Ground-state energy of soft matter in 7 dimensions with the flat-topped repulsion exp(−(r/1.18)³)

Identical classical particles lie in 7 dimensions at mean density 1, with the pair energy v(r) = exp(−(r/1.18)³). They may coincide. Bound e₀, the infimum of the energy per particle e over all periodic configurations, with any cell and any number of particles in it.

Bounds are rounded outwards (lower ones down, upper ones up). Unless stated otherwise, gaps come from the printed bounds, and shares of the gap are rounded so that they add up.

Poisson summation gives, for any smooth and rapidly falling radial h,
e = [ĥ(0) − h(0)]/2 + ½ Σ n (v − h)(r) + ½ Σ m ĥ(k),
where n is the mean number of partners at distance r, m ≥ 0 is the Bragg intensity at |k| > 0 (1 for each reciprocal vector of a lattice), and transforms use exp(−2πik·x). The first term is Cohn and Kumar's bound if h ≤ v and ĥ ≥ 0. Numerically v̂(0) = 41.813, and v̂ dips to −0.088 at k = 0.91, so h = v isn't allowed. The E₇* crystal has its first Bragg shell at 1.346, and putting that at the dip would take (1.346/0.91)⁷ = 15 particles per site.

The best trial crystal from a wider scan, and four of its rivals, with each pair on a site costing v(0) = 1. Both v and e use the unrounded r, and e covers all shells, with the tail bounded.
crystal | per site | first three r (n) on other sites | v(r) | e, at most
D₇⁺ | 16 | 1.966 (1024), 2.102 (1344), 2.878 (7168) | 0.00982, 0.00352, 5.03×10⁻⁷ | 14.897
D₇⁺ | 17 | 1.983 (1088), 2.12 (1428), 2.903 (7616) | 0.00869, 0.00304, 3.43×10⁻⁷ | 14.899
D₇⁺ | 15 | 1.948 (960), 2.082 (1260), 2.851 (6720) | 0.0111, 0.00411, 7.47×10⁻⁷ | 14.939
D₇⁺ | 18 | 1.999 (1152), 2.137 (1512), 2.926 (8064) | 0.00773, 0.00263, 2.37×10⁻⁷ | 14.941
D₇⁺ | 19 | 2.015 (1216), 2.154 (1596), 2.949 (8512) | 0.00690, 0.00229, 1.66×10⁻⁷ | 15.019

A certificate of degree 3. With x = 0.5πr² and y = πk²/0.5, the transform takes x, x², x³ times e⁻ˣ to 3.5 − y, 15.75 − 9y + y², 86.625 − 74.25y + 16.5y² − y³ times 0.5^(−7/2) e⁻ʸ. So
h = (0.997 + 0.0246x + 0.2x² − 0.0221x³) e⁻ˣ has
ĥ = 0.5^(−7/2) (2.3186875 − 0.183675y − 0.16465y² + 0.0221y³) e⁻ʸ.
Interval arithmetic proves h ≤ v and ĥ ≥ 0. It's nearly tight at r = 0 (v = 1.000, h = 0.9970), r = 2.23 (v = 0.001172, h = 0.001158) and k = 0.94 (ĥ = 0.00025). With ĥ(0) = 26.233 it gives e₀ ≥ 12.6.

Higher degrees, verified in the same way, with the best of five widths. Gaps are relative to the correlation energy, 6.010, by which the upper bound undercuts the 20.907 of uncorrelated particles. The shells (uncertified) are the first with a weight over 0.001 in the relaxed optimum, the cheapest n, m ≥ 0 that obey Poisson's formula to that degree. No configuration need have them.
degree | x/πr² | r (n) | k (m) | lower bound | gap | seconds (for that width)
3 | 0.5 | 0 (18.6), 2.225 (5558) | 0.937 (234) | 12.70 | 37% | 0.04
7 | 0.5 | 0 (16.4), 2.074 (2803), 3.164 (43603) | 0.916 (159), 1.369 (1763) | 14.305 | 9.9% | 0.05
15 | 0.6 | 0 (15.6), 2.042 (2418), 2.955 (1.80×10⁴) | 0.915 (145), 1.322 (1071) | 14.615 | 4.7% | 0.09
27 | 0.6 | 0 (15.6), 2.041 (2407), 2.945 (1.72×10⁴) | 0.914 (145), 1.319 (1033) | 14.629 | 4.5% | 0.1
Degree 41 gave no better verified bound. So 14.629 ≤ e₀ ≤ 14.897.

The gap, from unrounded values, shell by shell in the best trial state:
shell | n or m | share of gap
r = 0 | 15 | 0.1%
r = 1.966 | 1024 | 35.8%
r = 2.102 | 1344 | 16.4%
k = 0.89 | 64 | 15.3%
k = 0.952 | 84 | 25.1%
k = 1.303 | 448 | 0.8%
Farther shells supply 6.5%.

The last h also proves e₀ ≥ 15.128987ρ − 0.499987 at every density ρ. If no two particles are closer than r₀, h ≤ v is only needed beyond it, and degree 41 gives e ≥ 14.651 for r₀ = 0.05, e ≥ 14.710 for r₀ = 0.1 and e ≥ 14.937 for r₀ = 0.2. So no configuration that keeps all particles 0.2 apart can reach e₀.